A Coulomb centre in an anisotropic trap

A particle in three dimensions has H = p₁² + (4/9)p₂² + (9/4)p₃² − 2/r + 4x² + y² + 4z², with ħ = 1 and momenta p₁, p₂, p₃ along x, y, z. Enclose its lowest energy E₀.

Bounds are rounded outwards (lower ones down, upper ones up). Gaps and percentages come from the rounded numbers as printed.

Split the coefficient of pᵢ² as sᵢ² + tᵢ². Expanding Σ‖(sᵢ∂ᵢ + κxᵢ/r)ψ‖² ≥ 0 gives Σsᵢ²pᵢ² ≥ (κ/r)Σsᵢ(1 − xᵢ²/r²) − κ², and the last sum is at least that of the two smallest sᵢ, so κ can be set to cancel the Coulomb term. The rest of each kinetic term goes to the trap, as t²p² + w²x² ≥ tw.

All of the kinetic energy: s = (1, 2/3, 3/2) needs κ = 2/(2/3 + 1) = 6/5, so E₀ ≥ −36/25 = −1.44.

One share for all axes: s = (4/5, 8/15, 6/5) leaves t = (3/5, 2/5, 9/10), and needs κ = 2/(8/15 + 4/5) = 3/2, so E₀ ≥ −9/4 + 6/5 + 2/5 + 9/5 = 23/20 = 1.15.

A share for each axis: s = (4/5, 8/13, 9/10) leaves t = (3/5, 10/39, 6/5), and needs κ = 2/(8/13 + 4/5) = 65/46, so E₀ ≥ −4225/2116 + 6/5 + 10/39 + 12/5 > 1.85.

A radial state sees the averages over the axes, (133/108)(−∇² + V) with V = 324r²/133 − 216/(133r); call the bracket's lowest level ε. The state ψ = e^(−a²r²/2) has ⟨rⁿ⁺²⟩/⟨rⁿ⟩ = (n + 3)/(2a²) and ⟨r⟩ = 2/(√π·a), and kinetic energy 3a²/2. So ⟨−∇² + V⟩ = 3a²/2 + 486/(133a²) − 432a/(133√π), which has a minimum near a = 1.44, and a = 3/2 gives ε ≤ 27/8 + 216/133 − 648/(133√π) < 2.26. Hence, from the unrounded value, E₀ ≤ (133/108)ε ≤ 197/32 − 6/√π < 2.78.

So 1.85 ≤ E₀ ≤ 2.78, a gap of 23% of the kinetic energy (3.98). Numerically (uncertified) E₀ ≈ 2.426. On the same scale the lower bounds −1.44, 1.15 and 1.85 miss it by 97%, 32% and 14%, and the upper by 8.9%.